Boundary terms in a cluster bound for the ionic Hubbard model on a chain with four-rings and three sites per cell at n = 1

Spin-½ electrons move on an infinite one-dimensional lattice with sites A, B and C in each cell. Each cell's bonds, with the far end's cell offset in brackets, are of three types:
  α: A–B, A–B(1)
  β: A–C
  γ: A–C(1), C–A(1)
Coordination numbers are 5 for A, 2 for B, and 3 for C.

  H = −Σ_bonds t T_ij + Σ_sites [(U/2) q_i² + ε q_i],

with T_ij = Σ_σ (c†_iσ c_jσ + h.c.) and q_i = n_i − 1. Here t = 1 and U = 2; ε = −2 on A; ε = 2 on B and C. There is n = 1 electron per site, and e is the ground-state energy per site.

Take the cluster A0 A1 B1 C1 A2, with sites numbered 1 to 5 in that order. Sites are named by position, so B1 is site B of cell 1. Which equalities between the means of equivalent operators raise its lower bound on e most, once the weights of H's own terms are optimized?

Bounds are rounded outwards (lower ones down, upper ones up). Gaps and percentages come from the printed numbers.

Averaging a ground state over the lattice's symmetries keeps its energy and gives equivalent terms equal means. So if a cluster operator h has the same total coefficient, for each type of term, as one cell of H − μ Σ q_i, then 3e = ⟨h⟩, which is at least the lowest level λ of h over all sectors of particle number and Sᶻ. Each bound has its own best μ, and a cluster's means refer to a mixture of the lowest states of h with the right density. The cluster has the bonds α 13 23, β 24, γ 14 45. Equal weights give
  h = −(T_13 + T_14 + T_23 + T_24 + T_45) + (1/3)(q_1² + q_2² + q_5²) + (q_3² + q_4²) − (2/3)(q_1 + q_2 + q_5) + 2(q_3 + q_4) − μ[(1/3)(q_1 + q_2 + q_5) + (q_3 + q_4)],
and e ≥ −1.9704 at μ ≈ 1.95. The largest sector has 100 states. Some of the means that should agree are (uncertified)
  q_1² 0.670, q_2² 0.670, q_5² 0.574;
  q_1 0.614, q_2 0.614, q_5 0.498;
  T_14 0.755, T_45 1.448.
The optimized weights, at μ = 1.52, round to
  h = −1.27 T_13 − 0.73 T_23 − T_24 − 1.61 T_14 − 0.39 T_45 + 0.83 q_1² + 0.36 q_2² − 0.19 q_5² + q_3² + q_4² − 2.56 q_1 − 0.75 q_2 − 0.21 q_5 + 0.48 q_3 + 0.48 q_4.
With 0, 1, 2, … electrons the lowest levels are about 5.56, 1.00, −2.77, −4.12, −5.01, −5.38, −5.721, −5.716, −4.90, −2.45, 0.44. The proved minimum gives e ≥ −5.7210/3 = −1.9070. A separate certificate, not shown, has less rounded coefficients, and its own minimum over all particle numbers gives −1.9066.

Upper bounds come from trial states. Uncorrelated sites, filled at random so as to minimize just the on-site terms, have energy −2/3. A Hartree–Fock state (local spins up to 0.28, a net spin of 0.17 per site) gives e ≤ −1.4110. Matrix-product states of bond dimension 16, 40 and 100 give e ≤ −1.3915, −1.4190 and −1.4216, the last with Sᶻ = 1/2 per cell. A gap is the distance from a lower bound to −1.4216, relative to the energy −2/3 + 1.4216 ≈ 0.7549 gained over the uncorrelated sites.

If operators F and G are equivalent in the lattice, a multiple of F − G may be added to h, and the best one forces ⟨F⟩ = ⟨G⟩. We write X_ij = Σ_σ (c†_iσ c_jσ + h.c.)(n_i,−σ − ½) and Y_ij = Σ_σ (c†_iσ c_jσ + h.c.)(n_i,−σ − n_j,−σ)². For the five types of operator whose means disagree most, among simple ones on up to three orbitals, imposing just the most violated relation gives
  T_25 − T_12, with mean 0.618: e ≥ −1.8177;
  q_1² T_25 − q_5² T_12, with mean 0.421: e ≥ −1.8294;
  q_1 T_25 − q_5 T_12, with mean 0.395: e ≥ −1.8334;
  q_4² T_25 − q_4² T_12, with mean 0.299: e ≥ −1.8397;
  X_52 − X_12, with mean 0.217: e ≥ −1.8544.
Each step below makes such trials and keeps the best, reoptimizing all coefficients. An arrow is a translation, and ~ another symmetry.
step | F | G | their sites | ⟨F⟩, ⟨G⟩ before | both after | lower bound | its rise as a share of the starting gap
1 | T_25 | T_12 | A1 A2 → A0 A1 | −0.095, −0.713 | −0.466 | −1.8177 | 18%
2 | Y_45 | Y_14 | C1 A2 ~ A0 C1 | 0.774, 0.734 | 0.763 | −1.8169 | 0.2%
3 | X_32 | X_31 | B1 A1 ~ B1 A0 | −0.154, −0.185 | −0.170 | −1.8166 | 0.1%
4 | X_21 | X_52 | A1 A0 → A2 A1 | −0.157, −0.171 | −0.162 | −1.8164 | 0.04%

Optimizing the weights of H's terms imposes 6 relations and gives −1.9066. Whole families, with S_i the spin at i, P_ij = c†_i↑ c†_i↓ c_j↓ c_j↑ + h.c., S_ij = ½ c†_i σ c_j + h.c. (σ being the Pauli matrices) and R_kij = c†_k↑ c†_k↓ (c_i↓ c_j↑ + c_j↓ c_i↑) + h.c., add to that:
family | more relations | lower bound | share of that gap closed
+ T_ij | 1 | −1.8177 | 18%
+ q_k² T_ij | 6 | −1.8248 | 17%
+ q_k T_ij | 6 | −1.8300 | 16%
+ X_ij | 8 | −1.8306 | 16%
+ S_k·S_ij | 6 | −1.8624 | 9.1%
+ R_kij | 6 | −1.8644 | 8.7%
+ Y_ij | 3 | −1.8684 | 7.9%
+ q_k² S_i·S_j | 6 | −1.8710 | 7.3%
+ q_k S_i·S_j | 6 | −1.8712 | 7.3%
+ S_i·S_j | 3 | −1.8818 | 5.1%
+ P_ij | 3 | −1.8881 | 3.8%
+ q_i q_j | 3 | −1.8924 | 2.9%
+ q_i q_j² | 8 | −1.8931 | 2.8%
+ q_i² q_j² | 3 | −1.9028 | 0.8%
+ q_k q_i q_j | 1 | −1.9047 | 0.4%
+ the families on up to two orbitals together | 32 | −1.8154 | 19%
+ the families on up to three orbitals together | 69 | −1.8148 | 19%
The first eight families' largest mismatches at the optimized weights are T_25 −0.095 against T_12 −0.713; q_1² T_25 −0.080 against q_5² T_12 −0.501; q_1 T_25 −0.081 against q_5 T_12 −0.476; X_52 −0.029 against X_12 −0.246; S_1·S_24 0.142 against S_5·S_24 0.011; R_245 −0.012 against R_214 −0.158; Y_25 −0.026 against Y_12 −0.220; q_1² S_2·S_5 0.008 against q_5² S_1·S_2 −0.036.
The last row took 0.9 s from a warm start, and the four chosen relations reach 98% of its gain over their starting point.

The gap 0.3932 of the best bound splits among the terms of H by the difference of their uncertified means:
term | coefficient per site | mean in the bound | in the best trial state | part of the gap
q_i² on A | 1/3 | 0.696 | 0.678 | −0.006
q_i on A | −2/3 | 0.651 | 0.628 | 0.015
q_i² on B | 1/3 | 0.445 | 0.371 | −0.025
q_i on B | 2/3 | −0.367 | −0.306 | 0.041
q_i² on C | 1/3 | 0.463 | 0.403 | −0.020
q_i on C | 2/3 | −0.285 | −0.322 | −0.025
T_ij on α bonds | −2/3 | 0.767 | 0.677 | 0.060
T_ij on β bonds | −1/3 | 0.874 | 0.502 | 0.124
T_ij on γ bonds | −2/3 | 1.017 | 0.674 | 0.229

Result: −1.8148 ≤ e ≤ −1.4216, a gap of 52%. The lower bound comes from adding the families on up to three orbitals together, by a separate certificate that is not shown. The best mean-field energy found, −1.4110, is too high by 0.0106 to 0.4038.